Jaynes–Cummings–Hubbard model on the Laves graph at filling 1

Each site of the infinite Laves graph (the cubic (10,3)-a net) holds any number of photons a, and one two-level atom with lowering operator σ, so that n = a†a + σ†σ counts excitations. A site has 3 neighbours.
H = −Σ_⟨ij⟩ K_ij + Σ u_i, with K_ij = a_i†a_j + h.c. and u = −8(a†σ + σ†a).
Bound e, the lowest energy per site at mean density ⟨n⟩ = 1.

Bounds and percentage ranges are rounded outwards (lower ends down, upper ends up). Gaps and other percentages come from the printed numbers.

Anderson's bound writes H as a sum of overlapping cluster Hamiltonians h, each at least its lowest level. A chemical potential handles the density: replacing u by v = u + 7n shifts e by 7. Each h conserves N = Σ n, so small N can be diagonalized (levels at or near the minimum are rounded down, to certified floors). For the tail of large N, h is bounded by a sum of one-site floors, since ±K_ij ≤ n_i + n_j, and a tangent to the lower polariton, −8√n, gives u ≥ −6 − (8/3)n.
A bond has h = −K₁₂ + (1/3)(v₁ + v₂). On |σ, σ⟩, |a, σ⟩, |a, a⟩, |aσ, 0⟩, |a², 0⟩ (symmetrized) it is [14/3, −(8/3)√2, 0, 0, 0; −(8/3)√2, 14/3, −(8/3)√2, −1, 0; 0, −(8/3)√2, 14/3, 0, −2; 0, −1, 0, 14/3, −(8/3)√2; 0, 0, −2, −(8/3)√2, 14/3]. For N = 0…5 the lowest levels are 0, −0.88, −1.3718, −1.304, −1.016, −0.596. For whole n the floor is (4/9)n − 2 ≥ 0.44n − 2 on each end, so h ≥ 0.44N − 4, which is at least −1.36 from N = 6 on. So e ≥ −7 + 3/2 × (−1.3718) ≥ −9.058.

For the star of bonds around a site, let h be 0.58u + 4.26n at the centre, plus the mean of 0.42u + 3.38n − 1.5K over its 3 neighbours. For N = 0…7 the lowest levels are 0, −0.715, −1, −1.165, −1.2086, −1.102, −0.899, −0.629, and none is below −0.309 from there to N = 19. For whole n the floor is (91/75)n − 3.48 ≥ 0.25n − 3.48 on the centre and (19/75)n − 0.84 ≥ 0.25n − 0.84 on each of 3 tips, so h ≥ 0.25N − 6, which is at least −1 from N = 20 on. The stars add up to H with u replaced by u + 7.64n, so e ≥ −7.64 − 1.2086 ≥ −8.849.

Trial states bound e from above. The best Gutzwiller product of one-site states that was found has probabilities P(0), P(1), … ≈ 0.209, 0.604, 0.165, 0.020, 0.002, <0.001, … with |⟨a⟩| = 0.76 and |⟨σ⟩| = 0.42. From its unrounded amplitudes, on-site energy −6.945 and hopping −1.726 give e ≤ −8.671. Products of clusters of 2 sites, holding 1/3 of the bonds, give −8.685. Those of 3 sites, holding 4/9 of the bonds, give −8.690.

In the table, a cluster's bonds first have equal weights within a class, each with its share of its ends. Then each u, n and bond gets its own weight. The chemical potential is optimized for every entry. Sectors up to the listed N are certified one by one, on symmetric states, which hold the lowest level by Perron–Frobenius. Gaps from the reweighted bounds to −8.690 are relative to T = 1.71, the size of the hopping energy in the cluster product.
clusters | sites | N ≤ | states in the largest sector | e ≥ (equal) | e ≥ (reweighted) | gap | seconds
bonds | 2 | 18 | 37 | −9.058 | −9.058 | 22% | 0.05
pairs of adjacent bonds | 3 | 10 | 211 | −8.925 | −8.918 | 13% | 0.2
stars | 4 | 19 | 3436 | −8.855 | −8.849 | 9.3% | 1

Once averaged over the lattice's symmetries, a state has the same ⟨n⟩, ⟨u⟩ and ⟨K⟩ throughout each class, and reweighting exploits that. The optimum of the equally weighted stars has these uncertified averages:
part | averages | its best share of the class's u or K
α: 1 site of degree 3 | ⟨n⟩ = 1.00, ⟨u⟩ = −7.10 | 0.58
β: 3 sites of degree 1 | ⟨n⟩ = 1.00, ⟨u⟩ = −7.25 | 0.42
3 bonds α–β | ⟨K⟩ = 1.12 | 1.00
After reweighting, ⟨u⟩ = −7.15 on sites and ⟨K⟩ = 1.13 on bonds. Leaving the weights of n or of u unoptimized gives −8.853 or −8.855. With all weights free, also making equivalent sites agree on every P(n) up to n = 4 gives −8.847. At the reweighted optimum (−8.849) the 4-site cluster has N = 4, and P(n) ≈ 0.169, 0.672, 0.149, 0.010, <0.001, … on a site of degree 3, against 0.202, 0.616, 0.163, 0.018, 0.001, <0.001, … in the cluster product. Thus −8.847 ≤ e ≤ −8.690, and the Gutzwiller bound is too high by 1.1% to 11% of T.

With the hopping scaled by s, using reweighted stars:
s | e ≥ | Gutzwiller e ≤
1/4 | −8.037 | −8.000
1/2 | −8.182 | −8.021
3/4 | −8.463 | −8.278
5/4 | −9.299 | −9.129
3/2 | −9.789 | −9.626
2 | −10.845 | −10.698
As e is concave in s, the true hopping energy at s = 1 is at least (−10.845 + 8.69)/1 = −2.155 and at most (−8.69 + 8.182)/0.5 = −1.016.